Building a superpotential for the cubic soft-core Coulomb potential, one function at a time

In the continuum in three dimensions, H = −½∇² + V(r) in atomic units, with V(r) = −1/(r³ + 125)^(1/3). Bound the lowest level E with ℓ = 0 and with ℓ = 1 by factorizing H. Errors are relative to the binding energy.

Bounds are rounded outwards (lower ones down, upper ones up). Errors come from the printed numbers, unless stated otherwise.

For ℓ = 0 and any φ(r), let A = d/dr − 1/r + φ. On reduced radial functions H = ½A†A + L, where L = V + ½(φ′ + 2φ/r − φ²), so E ≥ inf L (Barta), as A†A ≥ 0. If the solution of Au = 0 has a finite norm and energy, it gives the upper bound ⟨L⟩. Maximizing inf L is a convex problem. Of 27 candidate terms, each step adds the one that does best and can be rounded and proved in interval arithmetic, with near ties going to the shorter formula. A few of the others, picked by rank, are compared with it, using unrounded and uncertified optima. The tables give each step's bounds, L at a few radii, and the time to round and prove the lower bound. Errors are measured from the middle of the node count's interval.

1. Alone, r/(100 + r²) leaves an error of 3.4%. Using r e^(−0.05r) instead would make it 1.2 times as large, and using r/√(25 + r²) instead would make it 1.6 times as large. With φ = 6.3r/(100 + r²), L = −1/(125 + r³)^(1/3) + 9.45/(100 + r²) − 26.145r²/(100 + r²)² ≥ −0.125, tightest at r ≈ 5.1. Here u = r (100 + r²)^(−3.15).
2. Adding r/(25 + r²) removes 81% of the error. That gain would be 94% as large with r e^(−0.04r²), under 1% with 1/√r and under 1% with a constant. With φ = 7.7r/(100 + r²) − 0.598r/(25 + r²), L = −1/(125 + r³)^(1/3) − 0.897/(25 + r²) + 11.55/(100 + r²) + 0.419198r²/(25 + r²)² + 4.6046r²/((100 + r²)(25 + r²)) − 37.345r²/(100 + r²)² ≥ −0.12165, tightest at r ≈ 2.8 and 6.7. Here u = r (25 + r²)^(0.299) (100 + r²)^(−3.85).
3. Adding r e^(−0.01r²) removes 59% of the error. That gain would be 88% as large with r/√(25 + r²), under 1% with 1/√r and under 1% with a constant. With φ = 9.8r/(100 + r²) − 0.53r/(25 + r²) − 0.0224r e^(−0.01r²), φ′ = −9.8(10 + r)(r − 10)/(100 + r²)² + 0.53(5 + r)(r − 5)/(25 + r²)² + 0.000448(r² − 50)e^(−0.01r²) and L ≥ −0.12119, tightest at r ≈ 3.5 and 8.5.
4. Adding r e^(−0.04r²) removes 89% of the error. That gain would be 91% as large with r/√(100 + r²). With φ = 10.6r/(100 + r²) − 0.906r/(25 + r²) − 0.02469r e^(−0.01r²) + 0.00788r e^(−0.04r²), φ′ = −10.6(10 + r)(r − 10)/(100 + r²)² + 0.906(5 + r)(r − 5)/(25 + r²)² + 0.0004938(r² − 50)e^(−0.01r²) + 0.0003152(25 − 2r²)e^(−0.04r²) and L ≥ −0.120902, tightest at r ≈ 2.8, 5.9 and 11.

A validated node count gives −0.12086731 < E < −0.12086730.
step | lower | error | upper | error | L(0.9) | L(2.9) | L(5) | L(7.8) | L(10) | time
1 | −0.125 | 3.4% | −0.12042 | 0.37% | −0.1080 | −0.1200 | −0.1250 | −0.1213 | −0.1143 | 20 ms
2 | −0.12165 | 0.65% | −0.12071 | 0.13% | −0.12083 | −0.12165 | −0.12142 | −0.12131 | −0.11784 | 30 ms
3 | −0.12119 | 0.27% | −0.1208621 | 0.0043% | −0.11908 | −0.12107 | −0.12092 | −0.12111 | −0.12092 | 50 ms
4 | −0.120902 | 0.029% | −0.1208656 | 0.0014% | −0.120775 | −0.120899 | −0.120896 | −0.120858 | −0.120887 | 0.1 s

Refitting without one term multiplies the final unrounded error by 86 (r/(100 + r²)), 21 (r/(25 + r²)), 24 (r e^(−0.01r²)) and 9.4 (r e^(−0.04r²)). At step 4 the dual optimum (uncertified), the lowest-energy distribution that these terms can't rule out, puts probabilities 0.36, 0.52 and 0.12 at r ≈ 2.74, 5.96 and 10.5. Its ⟨r⟩ ≈ 5.35 and ⟨V⟩ ≈ −0.154 compare with the true 5.33 and −0.154.

For ℓ = 1, L = V + ½(φ′ + 4φ/r − φ²).

1. Alone, r/√(25 + r²) leaves an error of 3.9%. Using r/(100 + r²) instead would make it 1.2 times as large, and using r e^(−0.1r) instead would make it 1.4 times as large. With φ = 0.35r/√(25 + r²), L = −1/(125 + r³)^(1/3) + 0.875/√(25 + r²) − 0.06125r²/(25 + r²) − 0.175r²/(25 + r²)^(3/2) ≥ −0.0812, tightest at r ≈ 7.1. Here u = r² exp(−0.35√(25 + r²)).
2. Adding r e^(−0.04r²) removes 79% of the error. That gain would be 81% as large with r/(25 + r²). With φ = 0.355r/√(25 + r²) − 0.013r e^(−0.04r²), L = −1/(125 + r³)^(1/3) − 0.0325e^(−0.04r²) + 0.00052r²e^(−0.04r²) + 0.8875/√(25 + r²) − 0.0000845r²e^(−0.08r²) + 0.004615r²e^(−0.04r²)/√(25 + r²) − 0.0630125r²/(25 + r²) − 0.1775r²/(25 + r²)^(3/2) ≥ −0.07879, tightest at r ≈ 4.9 and 9.7. Here u = r² exp(−0.355√(25 + r²) − 0.1625e^(−0.04r²)).
3. Adding r/(25 + r²) removes 38% of the error. That gain would be 88% as large with r e^(−0.2r). With φ = 0.39r/√(25 + r²) − 0.006r e^(−0.04r²) − 0.358r/(25 + r²), φ′ = 9.75/(25 + r²)^(3/2) + 0.00024(2r² − 25)e^(−0.04r²) + 0.358(5 + r)(r − 5)/(25 + r²)² and L ≥ −0.07855, tightest at r ≈ 5.4 and 11.

A validated node count gives −0.07815481 < E < −0.07815480.
step | lower | error | upper | error | L(2) | L(5.1) | L(8) | L(12) | L(20) | time
1 | −0.0812 | 3.9% | −0.07803 | 0.16% | −0.0464 | −0.0784 | −0.0809 | −0.0778 | −0.0729 | 20 ms
2 | −0.07879 | 0.81% | −0.078142 | 0.016% | −0.06759 | −0.07873 | −0.07854 | −0.07818 | −0.07410 | 50 ms
3 | −0.07855 | 0.51% | −0.0781478 | 0.0090% | −0.06701 | −0.07851 | −0.07833 | −0.07852 | −0.07801 | 70 ms

At step 2 the dual optimum (uncertified), the lowest-energy distribution that these terms can't rule out, puts probabilities 0.33 and 0.67 at r ≈ 4.8 and 9.7. Its ⟨r⟩ ≈ 8.08 and ⟨V⟩ ≈ −0.120 compare with the true 8.35 and −0.119.

These factorizations alone put the excitation energy between 0.04231 and 0.04276.